Is HCCO⁻ linear or bent?

Let ρ be the departure of the H–C–C angle of HCCO⁻ from 180°, in radians, and model the bend as motion in a whole plane with radius ρ. In cm⁻¹,

H = −19.7∇² + V, V = −1842.1ρ² + 1486.1ρ⁴.

V was fitted to CCSD(T)/def2-TZVPPD energies along a relaxed scan, cut at ρ = 0.9 to suit the fit (rms error 4 cm⁻¹), and K = 19.7 comes from the mass-weighted length of that path's inner part; the rounded numbers define H. Its levels E(n, ℓ) have n radial nodes and angular momentum ℓ. Bound γ = 1 − 4[E(0,1) − E(0,0)]/[E(1,0) − E(0,0)], which is −1 for a harmonic linear molecule and +1 for a rigidly bent one. All claims are about this model, not about experiment.

Bounds, including derived ones, are rounded outwards (lower ones down, upper ones up). Slacks come from the printed numbers.

V is lowest, −570.8, at an angle of 134.9°. Put t = ρ². The uncertainty relation in sector ℓ is ⟨−∇²⟩⟨t⟩ ≥ (ℓ + 1)², so a line under V(t) gives a bound. V exceeds its tangent at t = b by 1486.1(t − b)². For ℓ = 0, b = 0.636 gives −601.12 + 2√(19.7·48.2192), so E(0,0) ≥ −540. For ℓ = 1, b = 0.68 gives −687.17 + 4√(19.7·178.996), so E(0,1) ≥ −450. For ℓ = 2, b = 0.73 gives −791.94 + 6√(19.7·327.606), so E(0,2) ≥ −310.

From above, the radial function ρ^p exp(−kt) has ⟨tʲ⟩ = (p + 1)…(p + j)/(2k)ʲ and kinetic energy 2Kk(1 + ℓ²/p), or 2Kk at ℓ = 0. For ℓ = 0, p = 2 and k = 2.88 give kinetic energy 113.47 and ⟨V⟩ = −959.43 + 537.51, so E(0,0) ≤ −308. For ℓ = 1, p = 3 and k = 3.45 give kinetic energy 181.24 and ⟨V⟩ = −1067.88 + 624.28, so E(0,1) ≤ −262. For ℓ = 2, p = 4 and k = 3.86 give kinetic energy 304.17 and ⟨V⟩ = −1193.07 + 748.06, so E(0,2) ≤ −140.8.

Barta's bound, the least local energy Hψ/ψ of a nodeless radial function, can follow the shape of V. The function exp(−7.49t)(1 + 0.96t)^11 has local energy

(−241.916 − 1451.58t + 1972.15t² − 2918.47t³ + 1369.59t⁴)/(1 + 0.96t)²,

which dips to −344.8 at t = 0.68. The table gives its minimum, checked by Sturm's theorem, and each bound's slack, which is its distance to the opposite bound in the last row of the final table, relative to the zero-point energy 236.5.

ℓ | Barta's function | bound | slack | slack of the tangent | slack from above
0 | exp(−7.49t)(1 + 0.96t)^11 | −345 | 4.5% | 87% | 11%
1 | ρ exp(−9.532t)(1 + 0.575t)^19 | −279.1 | 1.3% | 74% | 5.9%
2 | ρ² exp(−11.097t)(1 + 0.412t)^28 | −151.5 | 0.77% | 68% | 3.8%

E(1,0) has a node, so Barta's bound does not reach it. Write V = −5364.821 + 3805.08ρ² + 1486.1(ρ² − 1.9)², and replace the square of R = ρ² − 1.9 by RPR ≤ R², where P projects on N states of the oscillator in front, as Bazley and Fox do. That lowers every level and leaves a finite matrix. With Ritz values from above, in N + 1 states:

N | E(0,0) | E(0,1) | E(0,2) | E(1,0) | γ | time
2 | [−2638, −218] | [−2098, −181] | [−1561, −71] | [−1532, 372] | no bound | 10 ms
4 | [−548, −329] | [−288, −274] | [−150.9, −149.1] | [−265, 115] | [−17, 1] | 10 ms
6 | [−334.76, −334.31] | [−276.23, −275.96] | [−149.80, −149.67] | [89.9, 91.9] | [0.4455, 0.4555] | 10 ms
8 | [−334.32451, −334.32384] | [−275.9837, −275.9823] | [−149.6906, −149.6893] | [91.7796, 91.7835] | [0.452318, 0.452345] | 20 ms
10 | [−334.32389, −334.32387] | [−275.98245, −275.98243] | [−149.68945, −149.68943] | [91.78279, 91.78291] | [0.452329, 0.452331] | 20 ms

So in this model HCCO⁻ is quasi-linear, on the bent side. Its ground level lies below the barrier to linearity, by about 334 cm⁻¹. E(1,0) − E(0,2), which is zero for an oscillator, lies in [241.47, 241.48].

Gaps and ratios use the printed bounds unless stated. Intermediate decimals and uncertified values are each rounded from full precision. The verdict uses the row N = 10.